What does it cost to align the spins of Dy⁷⁺?

The dysprosium ion Dy⁷⁺ has 59 electrons and a fixed nucleus, with H = Σᵢ(−½∇ᵢ² − 66/rᵢ) + W (continuum, nonrelativistic, atomic units), where W sums 1/rᵢⱼ over 1711 pairs. Bound the lowest energy E(S) at total spin S = 1/2, 9/2, 19/2, 27/2, 35/2, 45/2, 49/2, 57/2 and 59/2, and compare it with the ground state's, E₀.

Bounds, including those on the percentage cost of full polarization, are rounded outwards (lower ones down, upper ones up). Gaps and percentages come from the printed numbers.

The Hartree–Fock determinant [Kr] 4d¹⁰ 4f⁷ 5s² 5p⁴ ¹⁰P° gives E₀ ≤ −11629. A multiplet of spin S or more has a component with 59/2 + S electrons up and 59/2 − S down, which fill levels separately. Without W, shell n holds n² of each at −2178/n²:

S | up, by shell | down, by shell | Σ 1/(2n²) | E(S) ≥
1/2 | 1 + 4 + 9 + 16 | 1 + 4 + 9 + 15 | 127/32 | −17288
9/2 | 1 + 4 + 9 + 16 + 4 | 1 + 4 + 9 + 11 | 3139/800 | −17092
19/2 | 1 + 4 + 9 + 16 + 9 | 1 + 4 + 9 + 6 | 1547/400 | −16847
27/2 | 1 + 4 + 9 + 16 + 13 | 1 + 4 + 9 + 2 | 1529/400 | −16651
35/2 | 1 + 4 + 9 + 16 + 17 | 1 + 4 + 7 | 839/225 | −16244
45/2 | 1 + 4 + 9 + 16 + 22 | 1 + 4 + 2 | 799/225 | −15469
49/2 | 1 + 4 + 9 + 16 + 24 | 1 + 4 | 87/25 | −15159
57/2 | 1 + 4 + 9 + 16 + 25 + 3 | 1 | 73/24 | −13250
59/2 | 1 + 4 + 9 + 16 + 25 + 4 | 0 | 23/9 | −11132

This already excludes S = 59/2 for the ground state. Smearing the 59 electrons to Gaussians of width s lowers their repulsion, and their difference from a screening charge (charges q shaped like exp(−r²/a²)) has a positive Coulomb energy. Dropping that square gives Onsager's inequality W ≥ Σᵢu(rᵢ) − D, with u(r) = maxₛ[Σq erf(r/√(a² + s²))/r − 1/(√(2π)s)] and D = ΣΣqq′/√(π(a² + a′²)). That leaves independent electrons, whose lowest levels we add up. In −½∇² − 66/r + u with no condition on the spin, (q, a) = (1.9, 0.023), (7, 0.072), (18.1, 0.19), (31.2, 0.58) gives D ≤ 4377.45 and, per electron, the lower bounds 1s² −1869.82, 2s² −306.16, 2p⁶ −293.40, 3s² −71.76, 3p⁶ −65.74, 3d¹⁰ −54.16, 4s² −17.51, 4p⁶ −15.06, 4d¹⁰ −10.55, 5s² −5.59, 4f¹¹ −4.83, so E₀ ≥ −7487.11 − 4377.45 ≥ −11865.

Refitting the screening for each S, and taking a determinant of that spin, brackets each excitation energy:

S | determinant | E(S) ≤ | E(S) ≥ | E(S) − E₀
1/2 | [Kr] 4d¹⁰ 4f⁷ 5s² 5p⁴ | −11628 | −11865 | 0 to 237
9/2 | [Kr] 4d¹⁰ 4f⁷ 5s² 5p⁴ | −11629 | −11865 | 0 to 236
19/2 | [Kr] 4d⁷ 4f⁷ 5s 5p³ 5d⁵ | −11605 | −11836 | 0 to 260
27/2 | [Ar] 3d¹⁰ 4s² 4p⁴ 4d⁵ 4f⁷ 5s 5p³ 5d⁵ 5f³ 6s | −11557 | −11782 | 0 to 308
35/2 | [Ar] 3d⁸ 4s 4p³ 4d⁵ 4f⁷ 5s 5p³ 5d⁵ 5f⁷ 6s | −11411 | −11623 | 6 to 454
45/2 | [Ne] 3s² 3p⁴ 3d⁵ 4s 4p³ 4d⁵ 4f⁷ 5s 5p³ 5d⁵ 5f⁷ 6s 6p³ 6d² | −11070 | −11259 | 370 to 795
49/2 | [Ne] 3s 3p³ 3d⁵ 4s 4p³ 4d⁵ 4f⁷ 5s 5p³ 5d⁵ 5f⁷ 6s 6p³ 6d⁴ | −10903 | −11082 | 547 to 962
57/2 | 1s² 2s 2p³ 3s 3p³ 3d⁵ 4s 4p³ 4d⁵ 4f⁷ 5s 5p³ 5d⁵ 5f⁷ 5g³ 6s 6p³ 6d⁵ | −9577 | −9713 | 1916 to 2288
59/2 | 1s 2s 2p³ 3s 3p³ 3d⁵ 4s 4p³ 4d⁵ 4f⁷ 5s 5p³ 5d⁵ 5f⁷ 5g⁴ 6s 6p³ 6d⁵ | −7640 | −7752 | 3877 to 4225

Here are the certificates for four of these rows. For S = 27/2, (q, a) = (3.4, 0.031), (12.5, 0.11), (22.6, 0.31), (19.8, 0.96) and D ≤ 4071.30 (the unrounded sum of self-energies near 149, 567, 657, 163 and cross terms near 420, 278, 79.1, 969, 289, 501). For S = 35/2, (q, a) = (2.9, 0.028), (10.4, 0.096), (21.9, 0.28), (23.2, 0.96) and D ≤ 3874.10 (the unrounded sum of self-energies near 120, 449, 683, 224 and cross terms near 340, 255, 79.0, 868, 282, 573). For S = 49/2, (q, a) = (2.7, 0.028), (10.1, 0.094), (19.2, 0.32), (25.7, 1) and D ≤ 3311.97 (the unrounded sum of self-energies near 104, 433, 460, 263 and cross terms near 314, 182, 78.3, 656, 292, 530). For S = 59/2, (q, a) = (2.8, 0.044), (10.1, 0.15), (20.7, 0.4), (25.1, 1.1) and D ≤ 2747.71 (the unrounded sum of self-energies near 71.1, 271, 427, 228 and cross terms near 204, 163, 72.0, 552, 258, 501). Lower bounds on the filled levels:

subshell | S = 27/2 | S = 35/2 | S = 49/2 | S = 59/2
1s | 1↑ 1↓ −1877.32 | 1↑ 1↓ −1883.32 | 1↑ 1↓ −1908.91 | 1↑ −1977.94
2s | 1↑ 1↓ −313.24 | 1↑ 1↓ −319.77 | 1↑ 1↓ −340.71 | 1↑ −375.08
2p | 3↑ 3↓ −300.46 | 3↑ 3↓ −307.12 | 3↑ 3↓ −328.86 | 3↑ −368.50
3s | 1↑ 1↓ −78.17 | 1↑ 1↓ −82.73 | 1↑ −96.54 | 1↑ −109.48
3p | 3↑ 3↓ −72.19 | 3↑ 3↓ −76.90 | 3↑ −91.27 | 3↑ −105.63
3d | 5↑ 5↓ −60.74 | 5↑ 3↓ −65.93 | 5↑ −81.65 | 5↑ −98.03
4s | 1↑ 1↓ −22.37 | 1↑ −24.73 | 1↑ −31.20 | 1↑ −35.60
4p | 3↑ 1↓ −19.87 | 3↑ −22.23 | 3↑ −28.79 | 3↑ −33.53
4d | 5↑ −15.26 | 5↑ −17.64 | 5↑ −24.42 | 5↑ −29.49
4f | 7↑ −9.35 | 7↑ −11.72 | 7↑ −18.97 | 7↑ −23.68
5s | 1↑ −7.39 | 1↑ −8.12 | 1↑ −10.73 | 1↑ −11.93
5p | 3↑ −6.44 | 3↑ −7.12 | 3↑ −9.66 | 3↑ −10.92
5d | 5↑ −4.80 | 5↑ −5.37 | 5↑ −7.76 | 5↑ −8.98
5f | 3↑ −3.00 | 7↑ −3.37 | 7↑ −5.44 | 7↑ −6.31
5g | empty | empty | empty | 4↑ −3.21
6s | 1↑ −3.31 | 1↑ −3.47 | 1↑ −4.40 | 1↑ −4.45
6p | empty | empty | 3↑ −3.98 | 3↑ −4.03
6d | empty | empty | 4↑ −3.27 | 5↑ −3.26

So E(27/2) ≥ −7709.75 − 4071.30 ≥ −11782, E(35/2) ≥ −7748.25 − 3874.10 ≥ −11623, E(49/2) ≥ −7769.47 − 3311.97 ≥ −11082 and E(59/2) ≥ −5003.88 − 2747.71 ≥ −7752. As −11623 > −11629, every ground state of Dy⁷⁺ has S ≤ 33/2. S = 27/2 is not excluded: its determinant is 72 above the best one, but its gap is 225. Between neighbouring rows the bounds prove E(35/2) < E(45/2), E(49/2) < E(57/2) and E(57/2) < E(59/2).

Each gap, split by evaluating the steps in the determinant, against its exchange energy X (uncertified):

S | gap | smearing loss | dropped square | the rest | X | gap/X
1/2 | 237 | 102 | 133 | 2 | 245 | 0.97
9/2 | 236 | 101 | 132 | 3 | 246 | 0.96
19/2 | 231 | 100 | 128 | 3 | 245 | 0.94
27/2 | 225 | 97 | 125 | 3 | 244 | 0.92
35/2 | 212 | 90 | 119 | 3 | 239 | 0.89
45/2 | 189 | 80 | 108 | 1 | 230 | 0.82
49/2 | 179 | 75 | 101 | 3 | 229 | 0.78
57/2 | 136 | 55 | 79 | 2 | 210 | 0.65
59/2 | 112 | 41 | 69 | 2 | 195 | 0.57

From S = 1/2 to 59/2 the antiparallel pairs, which no Fermi hole keeps apart, go from 870 to 0, and the smearing loss from 42% to 21% of X. Full polarization costs between 33.3% and 35.7% of the total binding energy.